Casimir bounds for V₉ as a 9-site fragment of the triangular lattice

Sites 1, 3, 4, 7, 8, 9 are V³⁺ (s = 1); sites 2, 5, 6 are V⁴⁺ (s = 1/2). H = Σ J Sᵢ·Sⱼ over 11 bonds (model values, cm⁻¹):
J = 60 on 2–5, 2–6, 4–5, 5–6, 6–7
J = 40 on 5–8, 6–9
J = 10 on 1–4, 3–7, 4–8, 7–9
Bound E₀, the lowest of its 5832 energies, by splitting H into solvable pieces.

Bounds are rounded outwards (lower ones down, upper ones up). Gaps, the slack and its shares come from the printed numbers.

If H is a sum of pieces, E₀ is at least the sum of their lowest eigenvalues. S(A) sums the spins on the sites A, so S(A)² = Σ s(s+1) + 2Σ Sᵢ·Sⱼ. Two such spins of sizes a and b, coupled to c (written a ⊗ b → c), have S(A)·S(B) = [c(c+1) − a(a+1) − b(b+1)]/2. Images are under (1 3)(4 7)(5 6)(8 9).

Minimizing each bond, E₀ ≥ −4×10×1×(1 + 1) − 3×60×(1/2)×(1/2 + 1) − 2×60×(1/2)×(1 + 1) − 2×40×(1/2)×(1 + 1) = −415. That would need S₄·S(1,5,8) = −2×2 − 1 = −5, below its minimum −3.5.

A star is a site with some of its neighbours. A linear program shares the couplings among stars:
  30 S₅·S(2,4,6,8) ≥ −30×(1/2)×(3 + 1) = −60; likewise S₆·S(2,5,7,9)
  10 S₄·S(1,5,8) ≥ −10×1×(5/2 + 1) = −35; likewise S₇·S(3,6,9)
  10 S₅·S(2,4,8) ≥ −10×(1/2)×(5/2 + 1) = −17.5; likewise S₆·S(2,7,9)
  10 S₂·S(5,6) ≥ −10×(1/2)×(1 + 1) = −10
  10 S₅·S(2,4) ≥ −10×(1/2)×(3/2 + 1) = −12.5; likewise S₆·S(2,7)
Pairs in several pieces get their full J: 30 + 3×10 = 60 on 2–5, 4–5; 2×30 = 60 on 5–6; 30 + 10 = 40 on 5–8 (and pairs equivalent by symmetry). So E₀ ≥ −2×60 − 2×35 − 2×17.5 − 10 − 2×12.5 = −260. No weights do better: ⟨Sᵢ·Sⱼ⟩ = −1.75 on 1–4, 3–7; −0.5 on 2–5, 2–6, 5–8, 6–9; −0.75 on 4–5, 6–7; −1 on 4–8, 7–9; −0.25 on 5–6 obeys all such inequalities at this energy. But it makes S(2,5,6)² = 2.25 + 2×(−2×0.5 − 0.25) = −0.25, below its minimum 0.75.

Adding triangles:
  30 S(2,5,6)² ≥ 30×(1/2)×(3/2) = 22.5
  10 S₄·S(1,5) ≥ −10×1×(3/2 + 1) = −25; likewise S₇·S(3,6)
  5 S(4,5,8)² ≥ 5×(1/2)×(3/2) = 3.75; likewise S(6,7,9)²
  30 S₅·S(4,8) ≥ −30×(1/2)×(2 + 1) = −45; likewise S₆·S(7,9)
  10 S₄·S₅ ≥ −10×(1/2)×(1 + 1) = −10; likewise S₆·S₇
Pairs in several pieces get their full J: 30 + 3×10 = 60 on 4–5; 30 + 10 = 40 on 5–8 (and pairs equivalent by symmetry). Subtract the squares' s(s+1) terms, 100×0.75 + 20×2 = 115. So E₀ ≥ 22.5 − 2×25 + 2×3.75 − 2×45 − 2×10 − 115 = −245.

S(A)², S(B)² and S(A)·S(B) commute, so mixed pieces are solvable too, bonded or not:
  −(15/109) S(1,4,5)·S(6,7,9) + (515/109) S(1,4,5)² + (5/218) S(6,7,9)² is least at 1/2 ⊗ 3/2 → 2: −(15/109)×(3/4) + (515/109)×(3/4) + (5/218)×(15/4) = 3075/872 [2 images]
  −(15/109) S(5,8)·S(1,6,7,9) + (5/218) S(5,8)² + (15/218) S(1,6,7,9)² is least at 3/2 ⊗ 3/2 → 3: −(15/109)×(9/4) + (5/218)×(15/4) + (15/218)×(15/4) = 15/436 [2 images]
  −(240/109) S₂·S(4,7,8,9) + (15/109) S(4,7,8,9)² is least at 1/2 ⊗ 4 → 9/2: −(240/109)×2 + (15/109)×20 = −180/109
  (3300/109) S₅·S(2,4,6,8) + (785/218) S(2,4,6,8)² is least at 1/2 ⊗ 2 → 3/2: (3300/109)×(−3/2) + (785/218)×6 = −2595/109 [2 images]
  (60/109) S(1,8)·S(4,5) + (15/218) S(1,8)² + (1215/218) S(4,5)² is least at 2 ⊗ 1/2 → 3/2: (60/109)×(−3/2) + (15/218)×6 + (1215/218)×(3/4) = 3285/872 [2 images]
  −(740/109) S(2,5)·S(7,9) + (740/109) S(2,5)² is least at 1 ⊗ 2 → 3: −(740/109)×2 + (740/109)×2 = 0 [2 images]
  (975/109) S₅·S(2,4,8) + (195/218) S(2,4,8)² is least at 1/2 ⊗ 5/2 → 2: (975/109)×(−7/4) + (195/218)×(35/4) = −6825/872 [2 images]
  −(1075/109) S₁·S₅ ≥ −(1075/109)×1×(1/2) = −1075/218; likewise S₃·S₆
Pairs in several pieces get their full J: 1030/109 + 60/109 = 10 on 1–4; 1030/109 + 60/109 − 15/109 − 1075/109 = 0 on 1–5; 15/109 − 15/109 = 0 on 1–6, 1–7, 1–8, 1–9; 785/109 + 195/109 − 240/109 − 740/109 = 0 on 2–4, 2–8; 3300/109 + 1480/109 + 975/109 + 785/109 = 60 on 2–5; 3300/109 + 1215/109 + 1030/109 + 975/109 + 15/109 + 5/109 = 60 on 4–5; 785/109 − 3×15/109 − 740/109 = 0 on 4–6, 5–9; 30/109 − 2×15/109 = 0 on 4–7, 4–9, 8–9; 785/109 + 195/109 + 60/109 + 30/109 + 15/109 + 5/109 = 10 on 4–8; 2×3300/109 − 4×15/109 = 60 on 5–6; 3300/109 + 975/109 + 60/109 + 15/109 + 2×5/109 = 40 on 5–8 (and pairs equivalent by symmetry). Subtract the squares' s(s+1) terms, (5385/109)×2 + (6995/109)×(3/4) = 64065/436. So E₀ ≥ 2×3075/872 + 2×15/436 − 180/109 − 2×2595/109 + 2×3285/872 − 2×6825/872 − 2×1075/218 − 64065/436 = −22570/109.

Any state's mean energy bounds E₀ from above. A collinear state with 3, 4, 6, 8 down frustrates 2–5, 4–8, 7–9 and gives −2×30 − 2×20 − 2×15 − 2×10 + 2×10 + 15 = −115. In a coupled state Sᵢ acts as gᵢS(A) (projection theorem), with g = 1 at first. Joining A to B adds the energy K times the product S(A)·S(B), where K = Σ J gᵢgⱼ over the bonds between them:
  Align S(1,5) to 3/2: g = 1/3 for s = 1/2 and 2/3 for s = 1.
  Align S(2,8) to 3/2: g = 1/3 for s = 1/2 and 2/3 for s = 1.
  Align S(3,6) to 3/2: g = 1/3 for s = 1/2 and 2/3 for s = 1.
  S(1,5) with S₄, 3/2 ⊗ 1 → 1/2: product (0.75 − 3.75 − 2)/2 = −2.5, K = 10×(2/3) + 60×(1/3) = 80/3, energy −200/3; g scales by (3.75 − 2.5)/0.75 = 5/3 and −2/3.
  S(3,6) with S₇, 3/2 ⊗ 1 → 1/2: product (0.75 − 3.75 − 2)/2 = −2.5, K = 10×(2/3) + 60×(1/3) = 80/3, energy −200/3; g scales by (3.75 − 2.5)/0.75 = 5/3 and −2/3.
  S(1,4,5) with S(2,8), 1/2 ⊗ 3/2 → 1: product (2 − 0.75 − 3.75)/2 = −1.25, K = 10×(−2/3)×(2/3) + 60×(1/3)×(5/9) + 40×(5/9)×(2/3) = 580/27, energy −725/27; g scales by (0.75 − 1.25)/2 = −1/4 and 5/4.
  S(1,2,4,5,8) with S₉, 1 ⊗ 1 → 2: product (6 − 2 − 2)/2 = 1, K = 0, energy 0; g scales by 1/2 and 1/2.
  S(1,2,4,5,8,9) with S(3,6,7), 2 ⊗ 1/2 → 3/2: product (3.75 − 6 − 0.75)/2 = −1.5, K = 60×(5/24)×(5/9) + 60×(−5/72)×(5/9) + 40×(1/2)×(5/9) + 10×(−2/3)×(1/2) = 335/27, energy −335/18.
So E₀ ≤ −2×200/3 − 725/27 − 335/18 = −9655/54, with S = 3/2.

method | certified E₀ | relative gap to −188.46
11 bonds | ≥ −415.00 | 120%
+ 33 stars | ≥ −260.00 | 38%
+ 3 triangles | ≥ −245.00 | 30%
15 pieces as above | ≥ −207.07 | 9.9%
best mixed pieces found (0.4 s) | ≥ −202.91 | 7.7%
SDP, ⟨O†O⟩ ≥ 0 for O linear in the spins (20 moments, <0.1 s) | ≥ −312.45 | 66%
SDP, O quadratic (311 moments, 0.1 s) | ≥ −192.15 | 2.0%
collinear | ≤ −115.00 | 39%
coupled | ≤ −178.79 | 5.1%
diagonalization (blocks ≤ 272, <0.1 s) | −188.47 to −188.46 | 0

Uncertified ⟨Sᵢ·Sⱼ⟩, averaged over images, in the ground state (coupled state in brackets): −1.689 (−1.667) on 1–4, −0.272 (−0.203) on 2–5, −0.761 (−0.833) on 4–5, 0.709 (0.528) on 4–8, 0.006 (0.058) on 5–6, −0.566 (−0.440) on 5–8. The last split's slack, −188.46 + 207.07 = 18.61, divides among its pieces by how far their means in that state (from unrounded correlations) exceed their minima:
piece | mean | minimum | share with images
(3300/109) S₅·S(2,4,6,8) + (785/218) S(2,4,6,8)² | −21.15 | −2595/109 | 29%
(60/109) S(1,8)·S(4,5) + (15/218) S(1,8)² + (1215/218) S(4,5)² | 6.4 | 3285/872 | 28%
−(740/109) S(2,5)·S(7,9) + (740/109) S(2,5)² | 2.6 | 0 | 28%
−(15/109) S(1,4,5)·S(6,7,9) + (515/109) S(1,4,5)² + (5/218) S(6,7,9)² | 3.98 | 3075/872 | 5%
(975/109) S₅·S(2,4,8) + (195/218) S(2,4,8)² | −7.46 | −6825/872 | 4%
−(15/109) S(5,8)·S(1,6,7,9) + (5/218) S(5,8)² + (15/218) S(1,6,7,9)² | 0.32 | 15/436 | 3%
−(1075/109) S₁·S₅ | −4.76 | −1075/218 | 2%
−(240/109) S₂·S(4,7,8,9) + (15/109) S(4,7,8,9)² | −1.41 | −180/109 | 1%

Diagonalization finds S = 3/2 for the ground state. It puts other total spins, led by 1/2, above −187.39, so at least 1.07 cm⁻¹ higher.